Anticommuting sets for the transverse-field Ising model on an infinite chain of corner-sharing squares

Each site has a spin ½ with Pauli matrices X, Y, Z, and a string is a product of these. H is the sum of h over all shifts of the site numbers by multiples of 3. Enclose the ground-state energy per cell, e₀, for
  (a) h = 4Z₁Z₂ + 4Z₁Z₃ + Z₂Z₄ + Z₃Z₄ − 2X₁ − 2X₂ − 2X₃
  (b) h = 3Z₁Z₂ + 3Z₁Z₃ − Z₂Z₄ − Z₃Z₄ − 4X₁ − 4X₂ − 4X₃
  (c) h = −2Z₁Z₂ − 2Z₁Z₃ − 2Z₂Z₄ − 2Z₃Z₄ − X₁ − X₂ − X₃

Bounds are rounded outwards (lower ones down, upper ones up). Percentages come from the rounded numbers as printed.

(a) Giving each term its own lowest eigenvalue, e₀ ≥ −16. After averaging the state over shifts, a string and its shifts have the same mean. These terms anticommute:
  Z₁Z₂ with X₁, X₂
  Z₁Z₃ with X₁, X₃
  Z₂Z₄ with X₂, X₄
  Z₃Z₄ with X₃, X₄
A sum Σ aP of mutually anticommuting strings squares to Σ a², so it is at least −√(Σ a²). Splitting the terms into such groups,
  −2X₁ + 4Z₁Z₂ ≥ −√(4 + 16) = −2√5
  −2X₂ + Z₂Z₄ ≥ −√(4 + 1) = −√5
  −2X₃ + 4Z₁Z₃ ≥ −√(4 + 16) = −2√5
  Z₃Z₄ ≥ −1
and e₀ ≥ −1 − 5√5 ≥ −12.1804.

Putting a = ⟨P⟩ gives Σ⟨P⟩² ≤ 1 on any such set. These inequalities can be added with weights, even where the sets overlap. The weighted sets
  3 × {Z₁Z₂, X₁}
  4 × {Z₁Z₂, X₂}
  3 × {Z₁Z₃, X₁}
  4 × {Z₁Z₃, X₃}
  2 × {Z₂Z₄, X₂}
  2 × {Z₃Z₄, X₃}
add up to 7⟨Z₁Z₂⟩² + 7⟨Z₁Z₃⟩² + 2⟨Z₂Z₄⟩² + 2⟨Z₃Z₄⟩² + 6⟨X₁⟩² + 6⟨X₂⟩² + 6⟨X₃⟩² ≤ 18. By Cauchy–Schwarz, with each squared coupling divided by its coefficient in that sum,
  ⟨h⟩² ≤ 18·(16/7 + 16/7 + 1/2 + 1/2 + 4/6 + 4/6 + 4/6) = 954/7,
so e₀ ≥ −11.6742.

For an upper bound, take these blocks side by side (unnormalized, with Z = 1 on ↑), repeated every three sites:
  |↑⟩ + 7|↓⟩ on site 1, with ⟨X₁⟩ = 7/25, ⟨Z₁⟩ = −24/25
  5|↑⟩ + |↓⟩ on site 2, with ⟨X₂⟩ = 5/13, ⟨Z₂⟩ = 12/13
  5|↑⟩ + |↓⟩ on site 3, with ⟨X₃⟩ = 5/13, ⟨Z₃⟩ = 12/13
A term's mean is the product of its parts' means in the blocks. This gives ⟨h⟩ = 4·(−24/25)·(12/13) + 4·(−24/25)·(12/13) + (12/13)·(−24/25) + (12/13)·(−24/25) − 2·(7/25) − 2·(5/13) − 2·(5/13) = −10.96.

Hence −11.6742 ≤ e₀ ≤ −10.96, a gap of 6.5% of the trial energy's depth below the spectrum's mean (at 0). A ring of 12 sites gives −11.002 (uncertified).

(b) Term by term, e₀ ≥ −20. Grouping the terms,
  −4X₁ + 3Z₁Z₂ ≥ −√(16 + 9) = −5
  −4X₂ − Z₂Z₄ ≥ −√(16 + 1) = −√17
  −4X₃ + 3Z₁Z₃ ≥ −√(16 + 9) = −5
  −Z₃Z₄ ≥ −1
and e₀ ≥ −11 − √17 ≥ −15.1232.

The weighted sets
  4 × {Z₁Z₂, X₁}
  5 × {Z₁Z₂, X₂}
  4 × {Z₁Z₃, X₁}
  5 × {Z₁Z₃, X₃}
  3 × {Z₂Z₄, X₂}
  3 × {Z₃Z₄, X₃}
add up to 9⟨Z₁Z₂⟩² + 9⟨Z₁Z₃⟩² + 3⟨Z₂Z₄⟩² + 3⟨Z₃Z₄⟩² + 8⟨X₁⟩² + 8⟨X₂⟩² + 8⟨X₃⟩² ≤ 24. By Cauchy–Schwarz,
  ⟨h⟩² ≤ 24·(9/9 + 9/9 + 1/3 + 1/3 + 16/8 + 16/8 + 16/8) = 208,
so e₀ ≥ −4√13 ≥ −14.4223.

For an upper bound, take the state, repeated every three sites:
  3|↑↑↑⟩ + 4|↑↑↓⟩ + 4|↑↓↑⟩ + 6|↑↓↓⟩ + 6|↓↑↑⟩ + 4|↓↑↓⟩ + 4|↓↓↑⟩ + 3|↓↓↓⟩ on sites 1, 2 and 3, with ⟨X₁⟩ = 68/77, ⟨Z₁⟩ = ⟨Z₂⟩ = ⟨Z₃⟩ = 0, ⟨X₂⟩ = ⟨X₃⟩ = 72/77, ⟨Z₁Z₂⟩ = ⟨Z₁Z₃⟩ = −27/77
This gives ⟨h⟩ = 3·(−27/77) + 3·(−27/77) − 4·(68/77) − 4·(72/77) − 4·(72/77) = −1010/77 ≤ −13.1168.

Hence −14.4223 ≤ e₀ ≤ −13.1168, a gap of 10% of the trial energy's depth below the spectrum's mean (at 0). A ring of 12 sites gives −13.336.

(c) Term by term, e₀ ≥ −11. Grouping the terms,
  −X₁ − 2Z₁Z₂ ≥ −√(1 + 4) = −√5
  −X₂ − 2Z₂Z₄ ≥ −√(1 + 4) = −√5
  −X₃ − 2Z₁Z₃ ≥ −√(1 + 4) = −√5
  −2Z₃Z₄ ≥ −2
and e₀ ≥ −2 − 3√5 ≥ −8.7083.

The weighted sets
  2 × {Z₁Z₂, X₁}
  1 × {Z₁Z₂, X₂}
  2 × {Z₁Z₃, X₁}
  1 × {Z₁Z₃, X₃}
  3 × {Z₂Z₄, X₂}
  3 × {Z₃Z₄, X₃}
add up to 3⟨Z₁Z₂⟩² + 3⟨Z₁Z₃⟩² + 3⟨Z₂Z₄⟩² + 3⟨Z₃Z₄⟩² + 4⟨X₁⟩² + 4⟨X₂⟩² + 4⟨X₃⟩² ≤ 12. By Cauchy–Schwarz,
  ⟨h⟩² ≤ 12·(4/3 + 4/3 + 4/3 + 4/3 + 1/4 + 1/4 + 1/4) = 73,
so e₀ ≥ −√73 ≥ −8.5441.

For an upper bound, take the state, repeated every three sites:
  |↓↑↓⟩ + |↓↓↑⟩ + 7|↓↓↓⟩ on sites 1, 2 and 3, with ⟨X₁⟩ = 0, ⟨Z₁⟩ = −1, ⟨X₂⟩ = ⟨X₃⟩ = 14/51, ⟨Z₂⟩ = ⟨Z₃⟩ = −49/51, ⟨Z₁Z₂⟩ = ⟨Z₁Z₃⟩ = 49/51
This gives ⟨h⟩ = −2·(49/51) − 2·(49/51) − 2·(−49/51)·(−1) − 2·(−49/51)·(−1) − 14/51 − 14/51 = −140/17 ≤ −8.2352.

Hence −8.5441 ≤ e₀ ≤ −8.2352, a gap of 3.8% of the trial energy's depth below the spectrum's mean (at 0). A ring of 12 sites gives −8.311.